Which operators carry a lower bound: 3 electrons in 4 orbitals of Cl···H···AlH₂ with H1 1.67 Å from Cl and 1.67 Å from Al

The reacting complex Cl···H···AlH₂, with H1 1.67 Å from Cl and 1.67 Å from Al, in a straight line. It lies in the yz plane. We keep 3 electrons in 4 localized ROHF/6-31G orbitals of the doublet, and freeze the other 30. Filled in the mean field: 1 = σ(Cl–H1–Al). Half filled: 2 = pz(Cl) + sp(Al). Empty: 3 = px(Al), 4 = σ*(H1–Al).

Let a_p and b_p remove an up and a down electron from orbital p, and E_pq = a_p†a_q + b_p†b_q. Then H = Σ h_pq E_pq + ½ Σ (pq|rs) (E_pq E_rs − δ_qr E_ps) is defined by these rounded integrals, with h_pq = h_qp and (pq|rs) = (qp|rs) = (rs|pq). Any others are set to zero. That can drop small repulsion integrals, apart from their mean field, which we add to h. With that and the rounding, this H is only a model of the active space. Energies are in millihartree.
h11 = −1433, h22 = −1023, h33 = −633, h44 = −679, h12 = 17, h14 = −163, h24 = −78
(11|11) = 494, (11|22) = 371, (11|33) = 237, (11|44) = 434, (22|22) = 384, (22|33) = 201, (22|44) = 307, (33|33) = 312, (33|44) = 267, (44|44) = 433
(12|12) = 99, (13|13) = 10, (14|14) = 100, (23|23) = 9, (24|24) = 48, (34|34) = 20
(11|12) = 33, (11|14) = 118, (11|24) = 54, (22|12) = −50, (22|14) = 27, (22|24) = 58, (33|12) = 54, (33|14) = −8, (33|24) = −39, (44|12) = 68, (44|14) = 110, (44|24) = 24
(12|14) = 30, (12|24) = −38, (13|23) = 9, (13|34) = −12, (14|24) = 36, (23|34) = −13

E₀ is the lowest energy of this finite-basis H for N↑ = 2 up and N↓ = 1 down electrons. Write u_p = a_p†a_p and d_p = b_p†b_p for the occupations. ⟨H⟩ is linear in the moments, the expectation values of normal-ordered products, which make up the reduced density matrices (RDMs). As H is real, we can take the state to be real, so that a product and its adjoint have the same moment. Minimizing ⟨H⟩ over all values of the moments that meet a chosen set of necessary conditions is a semidefinite program, and gives a lower bound (the variational 2-RDM method, or bootstrap).

The N-representability conditions that we impose are:
- Sum rules: ⟨(N↑ − 2)X⟩ = ⟨(N↓ − 1)X⟩ = 0, where X is 1, a_p†a_q or b_p†b_q.
- Box bounds: a product of occupations has a moment between 0 and 1, and any other moment is within ±0.5.
- ⟨A†A⟩ ≥ 0 for each single operator A that is a product of one or two creators or annihilators.
- The square O†O has ⟨O†O⟩ ≥ 0 for every real combination O of the operators in a chosen basis, so that their moment matrix ⟨A†B⟩ is positive semidefinite. It has a block for each way of changing N↑ and N↓: a†a (with b†b and 1), a†b, b†a, aa, ba, bb, a†a†, a†b†, b†b†, a, b, a† and b†. Complete blocks give the P (pair), Q (hole pair) and G (particle–hole) conditions.

This H is small enough to diagonalize, so we do that first. To make a trial state, we take the main kets of the exact lowest state, and optimize and round their amplitudes. This trial state, which we don't normalize, gives an upper bound. In its kets, pq creates the singlet pair a_p†b_q† + a_q†b_p†, pp creates a_p†b_p†, and a lone p creates a_p†.
ψ = 200|11 2⟩ − 16|44 2⟩ + 12|12 4⟩ + 7|44 1⟩ − 6|11 4⟩ + 6|14 2⟩ + 6|22 4⟩ + 2|33 1⟩ − 2|33 2⟩
Its energy is U ≈ −2765.748, and its correlation energy, counted from its first ket, is 13.7. The orbitals hold 1.98, 1.00, 0.00 and 0.02 electrons. By the gap we mean U minus the lower bound, and by a gain or loss a rise or fall of the lower bound. We also use E₀ to judge our progress and decide when to stop.

We start with all 137 operators in the basis. The bound is then −2765.767, and the gap is 0.019. Adding the T1 and T2 conditions as well, ⟨O†O + OO†⟩ ≥ 0 for every cubic O, would leave 0.019. The question is which of our operators the bound needs, if we let the gap grow to a limit of about 1.0. Choices are made before rounding, and ties or very near ties are broken arbitrarily. Gains, losses and computed bounds follow from the rounded gaps, so a very small gain or loss shows as zero. Moments, matrix entries, weights and other diagnostics are each rounded from unrounded values, so they can disagree in the last digits, or show as zero when small. Numbers are computed in floating point unless they are called proved. Proved bounds are rounded outwards, and the windows between them come from the printed numbers, as do percentages. By the minimizer we mean the optimal moments, taken near their analytic centre if they aren't unique.

Leaving aside the smallest blocks:
block | operators | gap without it | gap with no other block
a†a | 33 | 0.029 | 2.643
a†b | 16 | 0.043 | 276.5
b†a | 16 | 0.019 | 991
aa | 6 | 0.019 | 2267
ba | 16 | 0.174 | 435
bb | 6 | 0.019 | 2349
a†a† | 6 | 0.019 | 2267
a†b† | 16 | 0.019 | 545
b†b† | 6 | 0.019 | 2318

The dual solution is a certificate: it writes ⟨H⟩ as the bound plus nonnegative terms, such as weighted squares. A term's slack is its value in ψ, so the slacks add up to the gap and show where the bound, or ψ, falls short. In a tight certificate, an operator's square can therefore have a large weight only if the operator nearly annihilates ψ. A certificate's split into squares isn't unique, so squares that we quote in different places can come from different splits.

These are some of the certificate's main squares:
weight | operator | slack
607 | b4a4 + 0.16 b1a4 + 0.09 b1a1 + 0.08 b2a4 + … | 0.002
531 | a1†b4 − 0.21 a1†b1 + 0.1 a2†b4 − 0.08 a2†b1 + … | 0.002
309 | b2a4 + 0.19 b4a2 − 0.18 b2a1 + 0.11 b1a4 + … | 0.003
263 | b4a1 + 0.31 b4a2 + 0.11 b2a1 + 0.11 b2a2 + … | 0.001
78 | d2 − 0.63 a1†a2 + 0.45 d1 + 0.42 b4†b2 + … | 0.001
63 | a1†a4 − 0.29 d4 − 0.23 a2†a4 + 0.23 u2 + … | 0.001
To see why b4a4 and b1a1 go together, note that b4a4|44 2⟩ = b1a1|11 2⟩. These kets have amplitudes −16 and 200 in ψ, so they cancel in b4a4 + 0.08 b1a1. Its square averages to 0.0012 in ψ, against 0.0075 for b4a4 alone.
Since a1†b4 puts an electron into the nearly full σ(Cl–H1–Al), it nearly annihilates ψ, and its square averages to only 0.0063 there.
Since b2a4 takes an electron from the nearly empty σ*(H1–Al), it nearly annihilates ψ, and its square averages to only 0.0044 there.

We first remove the whole of blocks b†a, aa, bb, a†a†, a†b†, b†b†, a, b, a† and b†, which leaves a gap of 0.019. We then try removing each operator in turn, and drop a1†a2, a1†a3, a2†a3, a3†a1, a3†a2, u3, a3†a4, a4†a2, a4†a3, b1†b2, b1†b3, b2†b3, b3†b1, b3†b2, d3, b3†b4, b4†b2, b4†b3, a2†b3, a3†b2, a3†b3, a3†b4, a4†b2, a4†b3 and a4†b4, which add little. That leaves a gap of 0.021. From here we remove one operator at a time. Removing an operator is like adding an infinite ε to its diagonal entry in the moment matrix. As ε grows, the bound falls at the rate Z, the operator's diagonal entry in the certificate's Gram matrix. But Z shrinks as other operators take over, at first over the range r = −Z/(dZ/dε). So Zr is a rough guide to the loss. It is usually too low, and far too low if the others can't take over fully. One extra solve gives Z and r for every operator, from the interior-point solver's Hessian on the central path at a barrier weight of gap/200. The first time, we try every removal by solving again. After that we try the four with the least Zr, five at random, and those that lost least when last tried. We take the one that loses least, and the tables show it with a random sample of the others that we tried.

With 40 operators left, the gap is 0.021. We try 40 removals, and show 9.
operator | Z | r | Zr | loss
u1 | 30 | 0.00013 | 0.004 | 16.86
u2 | 57 | 0.00010 | 0.006 | 0.014
a4†a1 | 0.080 | 0.10 | 0.008 | 0.020
d2 | 264 | 0.00014 | 0.037 | 17.87
b2†b4 | 32 | 0.00030 | 0.010 | 49.1
a1†b2 | 448 | 0.000058 | 0.026 | 27.79
a1†b4 | 730 | 0.000081 | 0.059 | 0.300
b3a1 | 82 | 0.00019 | 0.016 | 31.0
b2a2 | 187 | 0.00010 | 0.019 | 95.0
We remove u2, which counts the up electrons in pz(Cl) + sp(Al). That makes the constant matter more: its loss rises from 0.014 to 0.361.

With 39 operators left, the gap is 0.035. We try 13 removals, and show 8.
operator | Z | r | Zr | loss
1 | 150 | 0.00090 | 0.14 | 0.361
a1†a4 | 119 | 0.00027 | 0.032 | 0.137
a2†a4 | 110 | 0.0012 | 0.13 | 77.4
b2†b1 | 0.79 | 0.21 | 0.17 | 0.358
b2†b4 | 61 | 0.0024 | 0.15 | 49.4
a1†b3 | 305 | 0.00034 | 0.10 | 0.029
a3†b1 | 0.026 | 0.68 | 0.018 | 0.029
b2a3 | 89 | 0.000021 | 0.002 | 31.0
We remove a1†b3, which moves an electron from px(Al) to σ(Cl–H1–Al) and flips its spin.
The new minimizer has ⟨a1†b1†b3a3⟩ = −0.0124 (−0.0099 in ψ; coefficient 20 in ⟨H⟩, counting every term with this moment). For A = a1†b3 and B = a3†b1,
⟨A†A⟩ = ⟨d3⟩ − ⟨u1d3⟩ = 0.00001
⟨A†B⟩ = −⟨a1†b1†b3a3⟩ = 0.012, ⟨B†B⟩ = ⟨d1⟩ − ⟨u3d1⟩ = 0.99
So O = A − 0.01B has ⟨O†O⟩ = −0.00013, against less than 0.000001 in ψ.

Next we remove a3†b1, which leaves a gap of 0.064.

With 37 operators left, the gap is 0.064. We try 11 removals, and show 7.
operator | Z | r | Zr | loss
a1†a4 | 220 | 0.000057 | 0.013 | 0.147
a4†a1 | 0.14 | 0.13 | 0.018 | 0.039
d4 | 111 | 0.00036 | 0.040 | 0.078
a2†b2 | 112 | 0.000035 | 0.004 | 19.99
a2†b4 | 86 | 0.000008 | 0.001 | 0.796
b4a3 | 152 | 0.000012 | 0.002 | 45.0
b3a4 | 344 | 0.000033 | 0.011 | 45.0
We remove a4†a1, which moves an electron from σ(Cl–H1–Al) to σ*(H1–Al). That makes the constant matter more: its loss rises from 0.382 to 0.656.

With 36 operators left, the gap is 0.103. We try 12 removals, and show 7.
operator | Z | r | Zr | loss
a1†a4 | 181 | 0.00012 | 0.022 | 0.128
u4 | 93 | 0.0013 | 0.12 | 0.187
d4 | 247 | 0.00072 | 0.18 | 0.413
b1a1 | 3.7 | 0.018 | 0.067 | 10.74
b2a2 | 124 | 0.00017 | 0.021 | 95.0
b3a2 | 44 | 0.000027 | 0.001 | 31.0
b3a4 | 282 | 0.000095 | 0.027 | 45.0
We remove a1†a4, which moves an electron from σ*(H1–Al) to σ(Cl–H1–Al).
The new minimizer has ⟨u1u4⟩ = 0.0073 (0.0056 in ψ). For A = a1†a4, B = b4†b1, C = d1 and D = b2†b1,
⟨A†A⟩ = ⟨u4⟩ − ⟨u1u4⟩ = 0.00773
⟨A†B⟩ = ⟨a1†b1†b4a4⟩ = −0.0773, ⟨B†B⟩ = ⟨d1⟩ − ⟨d1d4⟩ = 0.986
⟨A†C⟩ = ⟨d1a1†a4⟩ = −0.0301, ⟨B†C⟩ = 0, ⟨C†C⟩ = ⟨d1⟩ = 0.99
⟨A†D⟩ = ⟨a1†b1†b2a4⟩ = −0.0314, ⟨B†D⟩ = −⟨d1b2†b4⟩ = 0.000, ⟨C†D⟩ = 0, ⟨D†D⟩ = ⟨d1⟩ − ⟨d1d2⟩ = 0.99
So O = A + 0.08B + 0.03C + 0.03D has ⟨O†O⟩ = −0.00024, against 0.000015 in ψ.

With 35 operators left, the gap is 0.231. We try 14 removals, and show 6.
operator | Z | r | Zr | loss
1 | 230 | 0.0016 | 0.37 | 0.754
b2†b1 | 0.63 | 0.42 | 0.26 | 0.581
b2†b4 | 42 | 0.0023 | 0.10 | 49.4
b4†b1 | 0.25 | 0.30 | 0.075 | 0.124
a2†b2 | 48 | 0.00024 | 0.012 | 20.74
b1a4 | 210 | 0.00066 | 0.14 | 181.4
We remove b4†b1, which moves an electron from σ(Cl–H1–Al) to σ*(H1–Al).

With 34 operators left, the gap is 0.355. We try 12 removals, and show 5.
operator | Z | r | Zr | loss
b2†b1 | 0.56 | 0.54 | 0.30 | 0.563
a4†b1 | 6.4 | 0.057 | 0.36 | 3.57
b3a2 | 77 | 0.000047 | 0.004 | 31.0
b3a3 | 575 | 0.0031 | 1.8 | 106.7
b4a3 | 98 | 0.000067 | 0.007 | 45.0
We remove b2†b1, which moves an electron from σ(Cl–H1–Al) to pz(Cl) + sp(Al).
The new minimizer has ⟨u2a1†a4⟩ = −0.036 (−0.032 in ψ; coefficient 130 in ⟨H⟩) and ⟨a2†b1†b2a4⟩ = 0.079 (0.059 in ψ; coefficient −76 in ⟨H⟩). For A = a2†a4, B = a2†a1, C = b2†b1 and D = u1,
⟨A†A⟩ = ⟨u4⟩ − ⟨u2u4⟩ = 0.0098
⟨A†B⟩ = ⟨a1†a4⟩ − ⟨u2a1†a4⟩ = 0.0075, ⟨B†B⟩ = ⟨u1⟩ − ⟨u1u2⟩ = 0.0098
⟨A†C⟩ = ⟨a2†b1†b2a4⟩ = 0.079, ⟨B†C⟩ = ⟨a1†b2†b1a2⟩ = 0.002, ⟨C†C⟩ = ⟨d1⟩ − ⟨d1d2⟩ = 0.98
⟨A†D⟩ = ⟨u1a2†a4⟩ = −0.040, ⟨B†D⟩ = 0, ⟨C†D⟩ = ⟨u1b1†b2⟩ = 0.00, ⟨D†D⟩ = ⟨u1⟩ = 0.99
So O = A − 0.6B − 0.1C + 0.04D has ⟨O†O⟩ = −0.0030, against 0.0051 in ψ.

Every removal that we try now would take the gap past our limit, so we stop. A check of all the removals shows that the cheapest, of d4, would raise it to 1.652. We end with these 33 operators, for which the bound is −2766.666 and the gap is 0.918:
Complete blocks: ba
Block a†a: 1, u1, a2†a1, a2†a4, u4, d1, b1†b4, d2, b2†b4, d4
Block a†b: a1†b1, a1†b2, a1†b4, a2†b1, a2†b2, a2†b4, a4†b1

Losses don't add. Two operators that can stand in for each other lose more together than the sum, and two that need each other lose less. We try a random 40 of the 388 pairs that share an orbital or a block. These are the three that lose most relative to the sum, the two that lose least, and three more at random:
A | B | without A | without B | without both
a2†a1 | d2 | 73.0 | 61.4 | 134.2
a1†b1 | b1a2 | 27.29 | 11.17 | 142.0
a1†b2 | a2†b2 | 28.58 | 26.39 | 105.4
a1†b2 | b1a3 | 28.58 | 31.0 | 62.1
a1†b4 | a2†b4 | 2.91 | 1.901 | 10.10
a4†b1 | b1a1 | 3.31 | 13.64 | 149.8
b2a2 | b1a4 | 95.1 | 181.6 | 239.5
b3a2 | b1a3 | 31.1 | 31.0 | 53.1

For a proof in whole numbers, we take the conditions that we chose, and leave out operators or split blocks wherever that loses little. We then search for whole numbers near their sum-of-squares certificate for 20⟨H⟩, by lattice reduction and simulated annealing. Each Gram matrix Z below is given by its lower triangle. It is positive semidefinite, since in Gaussian elimination every pivot is positive, and so Σ Z_AB ⟨A†B⟩ ≥ 0.

1: 5856
d4: −4890 4661
d2: −4735 4484 4348
d1: −3184 2951 2850 1886
a2†a1: 2320 −1272 −1274 −924 1719
u1: −2693 1924 1872 1293 −1443 1428
a2†a4: −1552 789 790 587 −1220 1000 875
b2†b4: −2051 1490 1458 1000 −1075 1071 740 811
b1†b4: −1113 1274 1220 777 −37 320 −14 260 424
u4: 503 −822 −789 −478 −260 −4 221 −23 −338 332
Pivots: 5856, 578, 33, 5.3, 30, 0.04, 4.1, 3.2, 0.10, 1.8

a1†b4: 17161
a1†b1: −1981 6717
a1†b2: 1574 −1016 6108
a2†b4: 1880 −718 2190 2497
a2†b1: −807 −482 −1980 −295 1263
a2†b2: −188 −1811 −540 45 620 740
a4†b1: −1396 −99 −351 −280 156 118 138
Pivots: 17161, 6488, 5856, 1601, 400, 48, 0.02

b3a3: 12351
b4a1: −240 9530
b2a4: −260 720 8363
b4a4: 400 240 −790 7365
b1a4: −240 2000 1728 2214 5364
b2a2: 180 1430 −158 960 −760 4869
b4a2: −260 3432 220 −837 734 −88 1502
b2a1: 180 290 −1420 720 600 −1346 127 905
b1a1: 200 −265 249 604 301 0 −170 12 77
b1a2: 180 −118 −642 440 121 −12 −79 169 22 77
Pivots: 12351, 9525, 8304, 7268, 3902, 4105, 85, 6.6, 0.004, 0.03

b3a4: 10013
b2a3: −260 4343
b3a2: −1308 180 3484
b4a3: 400 −2073 −260 2349
b1a3: −240 1448 180 −484 939
b3a1: −2120 180 0 −240 200 570
Pivots: 10013, 4336, 3308, 1346, 416, 42

Sum rules: (N↑ − 2)(−13001 + 3896 u1 + 1800 a1†a2 + 160 a1†a4 + 3263 u2 − 1040 a2†a4 + 468 u3 + 2792 u4 + 4410 d1 − 736 b1†b2 + 648 b1†b4 − 645 d2 + 2586 b2†b4 − 5397 d3 + 2939 d4) + (N↓ − 1)(−23476 + 9524 u1 + 2160 a1†a2 + 3920 a1†a4 + 4196 u2 + 1056 a2†a4 − 809 u3 − 9641 d1 + 1800 b1†b2 + 160 b1†b4 − 12104 d2 − 1040 b2†b4 − 5711 d3 − 10861 d4)
Subtract the averages of all these from 20⟨H⟩. For example, these coefficients of 20⟨H⟩ split as follows:
⟨a1†a4⟩: −6520 = −2440 (a†a) − 4080 (sum rules)
⟨a2†a4⟩: −3120 = −3104 (a†a) − 16 (sum rules)
⟨b1†b4⟩: −6520 = −672 (a†a) − 4552 (a†b) − 1296 (sum rules)
⟨u1b1†b4⟩: 4720 = 640 (a†a) + 3962 (a†b) − 530 (ba) + 648 (sum rules)
⟨u2a1†a4⟩: 2600 = 2440 (a†a) + 160 (sum rules)
⟨d1a1†a4⟩: 4720 = 198 (a†b) + 602 (ba) + 3920 (sum rules)
⟨a1†b1†b4a4⟩: 4000 = 2792 (a†b) + 1208 (ba)
⟨d1a2†a4⟩: 2160 = 1174 (a†a) − 312 (a†b) + 242 (ba) + 1056 (sum rules)
⟨a2†b1†b2a4⟩: −1520 = −236 (a†b) − 1284 (ba)
⟨a2†b1†b4a4⟩: 1440 = 560 (a†b) + 880 (ba)
The remainder is −55334 + 22⟨d3⟩ + 176⟨u1u3⟩ + 43⟨u1d3⟩ + 109⟨u2u3⟩ + 1737⟨u2d3⟩ + 1680⟨u3u4⟩ + 200⟨u3d1⟩ + 1131⟨u3d2⟩ + 95⟨u3d3⟩ + 861⟨u3d4⟩ + 724⟨u4d3⟩ + 21485⟨d1d2⟩ + 19892⟨d1d3⟩ + 21704⟨d1d4⟩ + 21655⟨d2d3⟩ + 19988⟨d2d4⟩ + 21512⟨d3d4⟩, which by the box bounds is at least −55334.
So E₀ ≥ −55334/20. The computed bound was −2766.666, so this shorter proof gives up 0.034.

With the trial state, we have proved −2766.700 ≤ E₀ ≤ −2765.747, a window of 0.953, or 7.0% of ψ's correlation energy. Our earlier diagonalization gave E₀ ≈ −2765.766, so the lower bound is off by 0.934 and the upper by 0.019.